Ground-state phase diagram of the hard-core lattice gas on the close-packed bilayer

The infinite close-packed bilayer consists of the integer points (x, y, z) with z = 0 or 1 and x − y ≡ z mod 3, with metric R² = x² + xy + y² + 2z². Each site has an occupation n = 0 or 1, and H = Σ V nᵢnⱼ − Σ μ nᵢ, counting each pair once, with couplings labelled by symmetry class. No two particles may form a pair of class 1, 1′ or 2.

class | R² | example | pairs per site
1 | 3 | (0,0,0) to (1,1,0), Δz = 0 | 3
1′ | 3 | (0,0,0) to (1,0,1), Δz = ±1 | 3/2
2 | 6 | (0,0,0) to (0,2,1) | 3/2
3 | 9 | (0,0,0) to (3,0,0), Δz = 0 | 3
4 | 12 | (0,0,0) to (2,2,0) | 3

Bound the ground-state energy per site, E₀, for all real V₃, V₄ and μ.

With spatial averages θ = ⟨n⟩ and P = ⟨nᵢnⱼ⟩, the energy per site is E = −μθ + 3V₃P₃ + 3V₄P₄. An inequality that holds in every state of a small cluster can be averaged over all the cluster's symmetry images. That makes it a linear constraint on these moments in any configuration, periodic or not. Below, a, b, c, … are the values on a cluster's sites, in order, and brackets give the classes of their pairs.

On the right triangle a (0,0,0), b (3,0,0), c (2,2,0) [bc excluded; ab in class 3; ac in 4], the integer N = b+c−a has ⟨N⟩ = θ and ⟨N²⟩ = 3θ − 2P₃ − 2P₄, so N(N−1) ≥ 0 gives L₁ = θ − P₃ − P₄ ≥ 0.
On the regular octahedron a (0,0,0), b (1,1,0), c (−1,2,0), d (1,0,1), e (−1,1,1), f (0,2,1) [all pairs excluded], only one particle fits, so L₂ = 1 − 6θ ≥ 0.
On a (1,−2,0), b (2,−1,0), c (0,0,0), d (3,0,0), e (1,1,0), f (−1,2,0), g (1,0,1) [ab, ac, ag, bc, bd, be, bg, ce, cf, cg, de, dg, ef, eg, fg excluded; ae, bf, cd in 3; ad, af, df in 4], N = a+b+c+d+e+f+g has ⟨N⟩ = 7θ and ⟨N²⟩ = 7θ + 6P₃ + 6P₄, so (N−1)(N−2) ≥ 0 gives L₃ = 1 − 7θ + 3P₃ + 3P₄ ≥ 0.
On a (2,−1,0), b (0,0,0), c (1,1,0), d (−1,2,0), e (0,3,0), f (1,0,1), g (−1,1,1), k (2,1,1), l (0,2,1), add these lines, whose means follow the arrows:
  3(a + e) − 2(b + c + d + f + g + k + l) → −8θ
  2gk − 3(ad + be) → −4P₃
  −8ae → −8P₄
  2(bk + dk) + ag + eg − 3(al + ef) → 0, in a further class 3′, with R² = 9
Over 21 allowed states the least sum is −2, so L₄ = 1 − 4θ − 2P₃ − 4P₄ ≥ 0.
On a (3,−3,0), b (1,−2,0), c (4,−2,0), d (−1,−1,0), e (2,−1,0), f (0,0,0), g (3,0,0), k (−2,1,0), l (1,1,0), m (−1,2,0), o (2,2,0), p (0,3,0), r (2,−2,1), s (0,−1,1), t (3,−1,1), u (1,0,1), v (−1,1,1), w (2,1,1), β (0,2,1), add:
  −2(b + g + m) − 3u − 4(r + s + t + v + w + β) − 5(e + f + l) → −48θ
  ag + bc + bk + dm + gp + mo + rv + rw + st + sβ + tβ + vw − (af + cl + de + eo + fp + kl) − 2(bl + em + fg) → 0, in class 3
  al + cf + dl + ek + ep + fo − (bg + bm + gm + rβ + sw + tv) − 6(ad + co + kp) → −18P₄
  bt + bv + gr + gβ + ms + mw − (as + cw + dr + kβ + ot + pv) → 0, in class 3′
  aw + cs + dβ + kr + ov + pt − (bw + bβ + gs + gv + mr + mt) → 0, in a further class 5, with R² = 15
Over 336 allowed states the least sum is −9, so L₅ = 3 − 16θ − 6P₄ ≥ 0.
On a cluster of 24 sites, optimized weights (not listed), checked on all 1,237 allowed states, give L₆ = 7 − 36θ − 6P₃ − 16P₄ ≥ 0.

These, with the obvious P₃ ≥ 0 and P₄ ≥ 0, enclose a polytope with 8 vertices. As E is linear, its least value at a vertex bounds E₀ from below.

vertex | k with Lₖ = 0 | θ | P₃ | P₄ | E
I | 1 | 0 | 0 | 0 | 0
II | 1, 2, 4, 6 | 1/6 | 1/6 | 0 | (3V₃ − μ)/6
III | 1, 4 | 1/8 | 0 | 1/8 | (3V₄ − μ)/8
IV | 2, 3 | 1/6 | 1/18 | 0 | (V₃ − μ)/6
V | 2, 3, 5 | 1/6 | 0 | 1/18 | (V₄ − μ)/6
VI | 3 | 1/7 | 0 | 0 | −μ/7
VII | 2, 5, 6 | 1/6 | 1/54 | 1/18 | (V₃ + 3V₄ − 3μ)/18
VIII | 4, 5, 6 | 3/20 | 0 | 1/10 | (6V₄ − 3μ)/20

Periodic structures realize these:
I: the empty lattice.
II: particles only where 3x + z ≡ 1 mod 9 (6-site cell).
III: particles only at (1,0,1), with periods (2,2,0), (−2,4,0) (8-site cell).
IV: particles only where 3x + y − z ≡ 0 mod 6 (12-site cell).
V: particles only where 4x − y ≡ 0, 7 mod 18 (12-site cell).
VI: particles only where x − 2y ≡ 0 mod 7 (14-site cell).

No structure was found for VII or VIII, so the bounds do not meet everywhere. At μ = 4, V₃ = 0, V₄ = −1, for example, VIII and III give −9/10 ≤ E₀ ≤ −7/8, a gap of 2.9% of the range of the realized vertices' energies, −7/8 to 0. A realized vertex is a ground state wherever no adjacent vertex (in brackets) is lower:
I: 3V₃ ≥ μ (II), 3V₄ ≥ μ (III), μ ≤ 0 (VI).
II: μ ≥ 3V₃ (I), 9V₄ + μ ≥ 12V₃ (III), V₃ ≤ 0 (IV), 3V₄ ≥ 8V₃ (VII), 18V₄ + μ ≥ 30V₃ (VIII).
III: μ ≥ 3V₄ (I), 12V₃ ≥ 9V₄ + μ (II), 3V₄ + μ ≤ 0 (VIII).
IV: V₃ ≥ 0 (II), V₄ ≥ V₃ (V), μ ≥ 7V₃ (VI).
V: V₃ ≥ V₄ (IV), μ ≥ 7V₄ (VI), V₃ ≥ 0 (VII), 8V₄ + μ ≥ 0 (VIII).
VI: μ ≥ 0 (I), 7V₃ ≥ μ (IV), 7V₄ ≥ μ (V).

The last table starts from the box in which each moment has its own range, and admits the Lₖ by cluster size. It counts the region's vertices and those that a structure realizes. The searches whose results were kept took 0.5 s, with candidate clusters and inequalities already listed.

inequalities | vertices | realized | relative volume
none | 8 | 1 | 1530
up to 3 sites | 4 | 1 | 255
up to 6 sites | 4 | 2 | 1.18
up to 7 sites | 6 | 5 | 1.16
up to 9 sites | 7 | 6 | 1.02
up to 19 sites | 8 | 6 | 1.01
up to 24 sites | 8 | 6 | 1.00